A spin-1 Coulomb problem with Rashba coupling, in an in-plane Zeeman field

In effective atomic units, H = ½p² + 0.25(S_xp_y − S_yp_x) − S_x − 1/r, with spin-1 matrices S. Enclose E, the lowest level with odd parity under x → −x combined with 2S_x² − 1, in the 2D continuum.

Bounds are rounded outwards (lower ones down, upper ones up), and each ε up to which W ≥ 0 is proved is rounded down. Gaps and percentages come from the printed numbers.

Without the attraction, H₀ has the lowest band ½p² − √((0.25p_y − 1)² + (0.25p_x)²). At its minimum the spin lies along the field, and the energy is E₀ = −0.25²/2 − 1 = −33/32. Below, a label (m, spin) stands for its normalized projection on the mirror sector, so that m = 0 with +1 has the spinor (|+1⟩ − |−1⟩)/√2.

Absorbing the coupling into a matrix gauge field costs at most (0.0625 + 0.0625)/2, so the diamagnetic inequality gives E ≥ −2 − 0.0625 − 1 = −3.0625. Giving 0.44p² to the attraction puts its lowest level in this sector, n = 1/2, at −2/0.88. Then the band of H₀ − 0.44p² starts at −0.25²/0.24 − 1 = −121/96. Together, E ≥ −3.534. From above, the trial function e^(−λr) with n, m, spin = 1/2, 0, +1 has ⟨H⟩ = 0.5λ² − 2λ, and λ = 2 gives E ≤ −2.

To prove E ≥ ε, show that H − ε has no negative eigenvalue. For a share t of the kinetic energy, write H − ε = [t(p² + λ²)/2 − 1/r] + W. The bracket is diagonal in the Sturmians, which are Coulomb functions with the common exponent λ and ⟨1/r⟩ = 1. Its entries are tλn − 1, with n = radial nodes + |m| + ½, so only the first few are negative. If W ≥ 0, then W ≥ WP(PWP)⁻¹PW for any projector P (Aronszajn), and with P on a few Sturmians that leaves a finite matrix. For one function φ, with w = ⟨s, Wφ⟩ on each Sturmian s, the determinant changes sign, so that one negative eigenvalue is lifted, if ⟨φ, Wφ⟩ + Σw²/(tλn − 1) < 0. Sturmians left out of a table have w = 0.

Take t = 0.52, λ = 2 and ε = −2.114. Then the band of H₀ − 0.26p² starts at −0.25²/0.96 − 1 = −409/384. That is at least ε + tλ²/2 = −1.074, so W ≥ 0. For the single Sturmian φ with n, m, spin = 1/2, 0, +1, which S_x annihilates,
  Wφ = [0.48/r + 0.114 + 0.25(S_xp_y − S_yp_x)]φ.
The table has each operator's element between s and φ at λ = 1. By scaling, w is their sum with the weights 0.114/2 = 0.057 and 0.25, plus 0.48 for s = φ.
s (n, m, spin) | overlap | S_xp_y − S_yp_x | w | tλn − 1 | w²/(tλn − 1)
1/2, 0, +1 | 1/2 | 0 | 0.5085 | −0.48 | −0.5387
3/2, 0, +1 | −1/2 | 0 | −0.02850 | 0.56 | 0.0015
3/2, 1, 0 | 0 | 1/2 | 0.1250 | 0.56 | 0.02790
The last column and ⟨φ, Wφ⟩ = 0.5085 add up to −8.0e-4 < 0. That lifts the bracket's only negative entry, so E ≥ −2.114.

A mixture φ = Σ c·s does better, at t = 0.48, λ = 2 and ε = −2.06. Then the band of H₀ − 0.24p² starts at −0.25²/1.04 − 1 = −441/416. That covers ε + tλ²/2 = −1.1. With ⟨X⟩ for ⟨s, Xφ⟩ at λ = 2,
  w = ⟨s, Wφ⟩ = 1.04·n·c + 0.06⟨1⟩ + 0.25⟨S_xp_y − S_yp_x⟩ − ⟨S_x⟩.
s (n, m, spin) | c | ⟨1⟩ | ⟨S_xp_y − S_yp_x⟩ | ⟨S_x⟩ | w | tλn − 1 | w²/(tλn − 1)
1/2, 0, +1 | 20 | 5.0000 | −0.50000 | 0 | 10.575 | −0.52 | −215.06
3/2, 0, +1 | 0 | −5.0000 | 0 | 0 | −0.30000 | 0.44 | 0.205
3/2, 1, +1 | 0 | 0 | 0 | −0.53033 | 0.53033 | 0.44 | 0.639
3/2, 1, 0 | −1 | −0.75000 | 10.000 | 0 | 0.89500 | 0.44 | 1.82
3/2, 1, −1 | 0 | 0 | 0 | −0.53033 | 0.53033 | 0.44 | 0.639
5/2, 0, +1 | 0 | 0 | 0.50000 | 0 | 0.12500 | 1.4 | 0.0112
5/2, 1, +1 | 0 | 0 | 0 | 0.30619 | −0.30619 | 1.4 | 0.0670
5/2, 1, 0 | 0 | 0.43301 | 0 | 0 | 0.025981 | 1.4 | 4.82e-4
5/2, 1, −1 | 0 | 0 | 0 | 0.30619 | −0.30619 | 1.4 | 0.0670
5/2, 2, −1 | 0 | 0 | −1.2247 | 0 | −0.30618 | 1.4 | 0.0670
Here Σ cw = 210.6 and the last column sums to −211.5. Their total is negative, so E ≥ −2.06.

Now P takes all Sturmians with n ≤ N. The upper bound is Rayleigh–Ritz's in the same shells, with its own λ, and both are checked in interval arithmetic.
N | functions | λ | t | lower | upper | gap/binding | seconds, given λ
1/2 | 1 | 2 | 0.52 | −2.111 | −2.000 | 0.11 | 0.009
3/2 | 5 | 1.9 | 0.53 | −2.0400 | −2.0364 | 0.0036 | 0.009
5/2 | 12 | 1.9 | 0.53 | −2.038086 | −2.038009 | 7.6e-5 | 0.009
9/2 | 35 | 1.9 | 0.53 | −2.038055896 | −2.038055835 | 6.1e-8 | 0.01
The binding energy obeys 1.006805835 ≤ E₀ − E ≤ 1.006805896, and relative gaps use its lower end. The earlier lower bounds fall short of the best upper one by 102% (diamagnetic inequality), 149% (shared kinetic energy), 7.5% (one-function projection) and 2.2% (mixture).

Perturbation theory from −2 adds −0.03125 (|m| = 1) at second order. Its total, −2.03125, is above the best upper bound by 0.68% of the binding energy.

At N = 5/2 and λ = 1.9, a small t leaves more Sturmians with tλn < 1, and a large t makes W ≥ 0 fail sooner:
t | 1/(tλ) | W ≥ 0 is proved up to ε = | lower
0.05 | 10.5 | −1.124 | none found
0.1 | 5.26 | −1.216 | none found
0.3 | 1.75 | −1.587 | −2.03822
0.53 | 0.993 | −2.024 | −2.038086
0.76 | 0.693 | −2.503 | −2.503

The best Ritz function's moments (uncertified), with the first trial's in brackets, are ⟨1/r⟩ ≈ 3.96 (4.00), ⟨r⟩ ≈ 0.510 (0.500), ⟨S_xp_y − S_yp_x⟩ ≈ −0.305 (0) and ⟨S_x⟩ ≈ 0.0175 (0). The weights of abs(m) = 0, 1 and 2 are 0.97671, 0.02295 and 3.4e-4.

Other levels, bounded the same way:
sector | level | lower | upper | level − E ≥ | ≤
even mirror parity | 1 | −3.0428 | −3.0427 | −1.0048 | −1.0046

The sector's lowest level of H + gS_x is concave in g, and its slope is the mean ⟨S_x⟩. So the chords between lower bounds at ±g and E ≤ −2.038055835 enclose that mean.
g | lower at g | lower at −g | mean ≥ | ≤
0.3 | −2.034232495 | −2.045899700 | 0.012 | 0.027
0.03 | −2.037549935 | −2.038598155 | 0.0168 | 0.0181
0.003 | −2.038003719 | −2.038108435 | 0.01737 | 0.01754